From D towards DQG, one inequality at a time: silylsilylene (H₃SiSiH), (4e, 4o)

The model geometry is Cs, with these bond lengths in Å: Si1–Si2 2.40; Si1–H1 1.53; Si2–H2, Si2–H4 1.50; Si2–H3 1.49. Angles: H3–Si2–Si1 119°, H2–Si2–Si1 108°, H1–Si1–Si2 93°. Dihedrals: H2–Si2–Si1–H1 −123°, H3–Si2–Si1–H1 0°. H is the Coulomb Hamiltonian of 4 electrons in the 4 natural orbitals of a ¹A′ CASSCF/cc-pVDZ solution, with 14 inner orbitals (11 a′, 3 a″) kept full. This finite model is defined by its integrals in double precision, and its lower bounds say nothing about the continuum.

Orbitals (Cs labels; main atomic weights):
1 (a′): σ(Si2–H3); H3 1s 54%, Si2 3p 35%
2 (a′): on Si1; Si1 3s 58%, Si1 3p 40%
3 (a″): Si1 3p
4 (a′): σ*(Si2–H3); H3 1s 42%, Si2 3p 32%

The determinant Φ with occupations |2200⟩ lies at −580.1135 hartree. E is H's lowest singlet eigenvalue, in millihartree (mEh) from there, and −E will be called the correlation energy. Starting from the D lower bound, how much does each short violated inequality of type Q or G buy?

Energy bounds are rounded outwards (lower ones down, upper ones up). The gaps and percentages that follow come from the printed numbers.

⟨H⟩ is linear in the one- and two-electron density matrices (the moments), so its minimum under conditions that every state obeys is a lower bound, here certified in interval arithmetic. The minimizing moments are called the optimum. With annihilators a, occupations n = a†a and their total N, ⟨B†B⟩ ≥ 0 for any linear combination B of monomials aa (D), a†a† (Q) or a†a (G). The moments are spin-invariant, and obey the sum rules ⟨X(N − 4)⟩ = ⟨XS_z⟩ = 0 for X = 1 or a†a.

Full CI (12 ¹A′ functions) gives a state Ψ with the leading weights |2200⟩ 0.950, |2020⟩ 0.040, |0202⟩ 0.0092, |0022⟩ 0.00039 and occupations 1.981, 1.918, 0.082, 0.020. Ψ proves E ≤ −33.5201 and is numerically exact, so a lower bound's gap to that is its own slack. D gives E ≥ −741.6, a gap of 2112% of the correlation energy, and DQG gives E ≥ −33.5371 (0.051%, in 0.02 s). Each step below finds a few monomials that expose a violation in the last optimum, imposes the condition on all their combinations (a small block of its matrix), and minimizes again. Progress is given as a share of the way from D to DQG. Moments are uncertified, and those of the D optimum include the occupations 1.945, 1.999, 0.000, 0.055.

Step 1. The optimum violates Q on orbital 2 [on Si1]. For B = a†₂↑a†₂↓, B†B = (1−n₂↑)(1−n₂↓) = 1 − n₂↑ − n₂↓ + n₂↑n₂↓ has the mean 0.041 in Ψ, but −0.973 in that optimum. Then E ≥ −521.4, up by 220.2, and 31% of the way.

Step 2. The optimum violates Q on orbital 1 [σ(Si2–H3)]. For B = a†₁↑a†₁↓, B†B = (1−n₁↑)(1−n₁↓) = 1 − n₁↑ − n₁↓ + n₁↑n₁↓ has the mean 0.010 in Ψ, but −0.918 in that optimum. Then E ≥ −207.2, up by 314.2, and 75% of the way.

Step 3. The optimum violates Q on orbitals 1 [σ(Si2–H3)] and 2 [on Si1]. Take B₁ = a†₂↑a†₂↓ and B₂ = a†₁↑a†₁↓.
rounded mean of | Ψ | after step 2
B₁†B₁ = (1−n₂↑)(1−n₂↓) = 1 − n₂↑ − n₂↓ + n₂↑n₂↓ | 0.041 | 0.000
B₂†B₂ = (1−n₁↑)(1−n₁↓) = 1 − n₁↑ − n₁↓ + n₁↑n₁↓ | 0.010 | 0.000
B₁†B₂ = a₂↓a₂↑a†₁↑a†₁↓ = a†₁↑a†₁↓a₂↓a₂↑ | 0.000 | −0.885
In the last column B₁ has a mean square of about zero, which by Cauchy–Schwarz leaves no room for such a cross term. For B = B₁ + B₂, ⟨B†B⟩ = 0.000 + 0.000 − 2×0.885 = −1.770, against 0.051 in Ψ. Then E ≥ −175.9, up by 31.3, and 80% of the way.

Step 4. The optimum violates Q on orbitals 1 [σ(Si2–H3)] and 2 [on Si1]. Take B₁ = a†₁↑a†₂↓ and B₂ = a†₂↑a†₂↓.
rounded mean of | Ψ | after step 3
B₁†B₁ = (1−n₁↑)(1−n₂↓) = 1 − n₁↑ − n₂↓ + n₁↑n₂↓ | 0.001 | 0.067
B₂†B₂ = (1−n₂↑)(1−n₂↓) = 1 − n₂↑ − n₂↓ + n₂↑n₂↓ | 0.041 | 0.000
B₁†B₂ = −(1 − n₂↓)a†₂↑a₁↑ | −0.001 | 0.458
In the last column B₂ has a mean square of about zero, which by Cauchy–Schwarz leaves no room for such a cross term. For B = B₁ − B₂, ⟨B†B⟩ = 0.067 + 0.000 − 2×0.458 = −0.849, against 0.044 in Ψ. Then E ≥ −106.3, up by 69.6, and 90% of the way.

Step 5. The optimum violates Q on orbitals 1 [σ(Si2–H3)] and 4 [σ*(Si2–H3)]. Take B₁ = a†₁↑a†₄↓ and B₂ = a†₁↑a†₁↓.
rounded mean of | Ψ | after step 4
B₁†B₁ = (1−n₁↑)(1−n₄↓) = 1 − n₁↑ − n₄↓ + n₁↑n₄↓ | 0.000 | 0.005
B₂†B₂ = (1−n₁↑)(1−n₁↓) = 1 − n₁↑ − n₁↓ + n₁↑n₁↓ | 0.010 | 0.000
B₁†B₂ = −(1 − n₁↑)a†₁↓a₄↓ | 0.000 | −0.194
In the last column B₂ has a mean square of about zero, which by Cauchy–Schwarz leaves no room for such a cross term. For B = B₁ + B₂, ⟨B†B⟩ = 0.005 + 0.000 − 2×0.194 = −0.383, against 0.010 in Ψ. Then E ≥ −68.6, up by 37.7, and 95% of the way.

Step 6. The optimum violates Q on orbitals 2 [on Si1] and 3 [Si1 3p]. Take B₁ = a†₃↑a†₃↓ and B₂ = a†₂↑a†₂↓.
rounded mean of | Ψ | after step 5
B₁†B₁ = (1−n₃↑)(1−n₃↓) = 1 − n₃↑ − n₃↓ + n₃↑n₃↓ | 0.959 | 0.963
B₂†B₂ = (1−n₂↑)(1−n₂↓) = 1 − n₂↑ − n₂↓ + n₂↑n₂↓ | 0.041 | 0.014
B₁†B₂ = a₃↓a₃↑a†₂↑a†₂↓ = a†₂↑a†₂↓a₃↓a₃↑ | −0.198 | −0.307
In the last column the cross term's size exceeds the Cauchy–Schwarz limit √(0.963×0.014) = 0.116. For B = B₁ + 3B₂, ⟨B†B⟩ = 0.963 + 9×0.014 − 6×0.307 = −0.753, against 0.140 in Ψ. Then E ≥ −58.6, up by 10.0, and 96% of the way.

Step 7. The optimum violates G on orbitals 1 [σ(Si2–H3)], 2 [on Si1] and 4 [σ*(Si2–H3)]. Take B₁ = a†₁↑a₄↓ and B₂ = a†₁↑a₂↓.
rounded mean of | Ψ | after step 6
B₁†B₁ = (1−n₁↑)n₄↓ = n₄↓ − n₁↑n₄↓ | 0.010 | 0.030
B₂†B₂ = (1−n₁↑)n₂↓ = n₂↓ − n₁↑n₂↓ | 0.009 | −0.002
B₁†B₂ = (1 − n₁↑)a†₄↓a₂↓ | 0.000 | 0.057
The last column's −0.002 for B₂ is already impossible, and the cross term makes it worse. For B = B₁ − B₂, ⟨B†B⟩ = 0.030 − 0.002 − 2×0.057 = −0.086, against 0.019 in Ψ. Then E ≥ −53.3, up by 5.3, and 97% of the way.

Step 8. The optimum violates Q on orbitals 1 [σ(Si2–H3)] and 4 [σ*(Si2–H3)]. Take B₁ = a†₄↑a†₄↓ and B₂ = a†₁↑a†₁↓.
rounded mean of | Ψ | after step 7
B₁†B₁ = (1−n₄↑)(1−n₄↓) = 1 − n₄↑ − n₄↓ + n₄↑n₄↓ | 0.990 | 0.980
B₂†B₂ = (1−n₁↑)(1−n₁↓) = 1 − n₁↑ − n₁↓ + n₁↑n₁↓ | 0.010 | 0.000
B₁†B₂ = a₄↓a₄↑a†₁↑a†₁↓ = a†₁↑a†₁↓a₄↓a₄↑ | −0.097 | −0.196
In the last column B₂ has a mean square of about zero, which by Cauchy–Schwarz leaves no room for such a cross term. For B = B₁ + 4B₂, ⟨B†B⟩ = 0.980 + 16×0.000 − 8×0.196 = −0.588, against 0.374 in Ψ. Then E ≥ −44.6, up by 8.7, and 98% of the way.

Step 9. The optimum violates G on orbitals 1 [σ(Si2–H3)], 2 [on Si1] and 4 [σ*(Si2–H3)]. Take B₁ = a†₂↓a₁↓ and B₂ = a†₁↑a₄↑.
rounded mean of | Ψ | after step 8
B₁†B₁ = n₁↓(1−n₂↓) = n₁↓ − n₁↓n₂↓ | 0.040 | 0.028
B₂†B₂ = (1−n₁↑)n₄↑ = n₄↑ − n₁↑n₄↑ | 0.010 | 0.020
B₁†B₂ = a†₁↓a₂↓a†₁↑a₄↑ = −a†₁↑a†₁↓a₄↑a₂↓ | 0.000 | −0.076
In the last column the cross term's size exceeds the Cauchy–Schwarz limit √(0.028×0.020) = 0.024. For B = B₁ + B₂, ⟨B†B⟩ = 0.028 + 0.020 − 2×0.076 = −0.104, against 0.050 in Ψ. Then E ≥ −44.1, up by 0.5, and 99% of the way.

Step 10. The optimum violates G on orbitals 1 [σ(Si2–H3)] and 2 [on Si1]. Take B₁ = a†₁↑a₂↓ and B₂ = a†₂↑a₂↓.
rounded mean of | Ψ | after step 9
B₁†B₁ = (1−n₁↑)n₂↓ = n₂↓ − n₁↑n₂↓ | 0.009 | 0.011
B₂†B₂ = (1−n₂↑)n₂↓ = n₂↓ − n₂↑n₂↓ | 0.000 | −0.005
B₁†B₂ = −n₂↓a†₂↑a₁↑ | 0.001 | −0.033
The last column's −0.005 for B₂ is already impossible, and the cross term makes it worse. For B = B₁ + B₂, ⟨B†B⟩ = 0.011 − 0.005 − 2×0.033 = −0.060, against 0.011 in Ψ. Then E ≥ −42.5, up by 1.6, and 99% of the way.

Some later steps, taken in the same way:
step | type | the block's lowest eigenvalue | E ≥ | of the way | gap over −E
15 | G | −0.011 | −37.1 | 99.5% | 11%
20 | Q | −0.0012 | −34.2 | 99.9% | 2.0%
30 | G | −0.000018 | −33.9 | 99.9% | 1.1%
34 | G | −0.000007 | −33.9 | 99.9% | 1.1%

At step 10, withdrawing the block of step 1, 2, 3, 4, 5, 6, 7, 8, 9 or 10 would cost under 0.1, under 0.1, 5.8, 0.7, 52.8, 6.1, 6.9, 8.9, 1.5 or 1.6 mEh. After step 34 the search finds nothing more to add. After step 34, the whole matrices still have an eigenvalue of −0.0025 in Q and −0.0014 in G.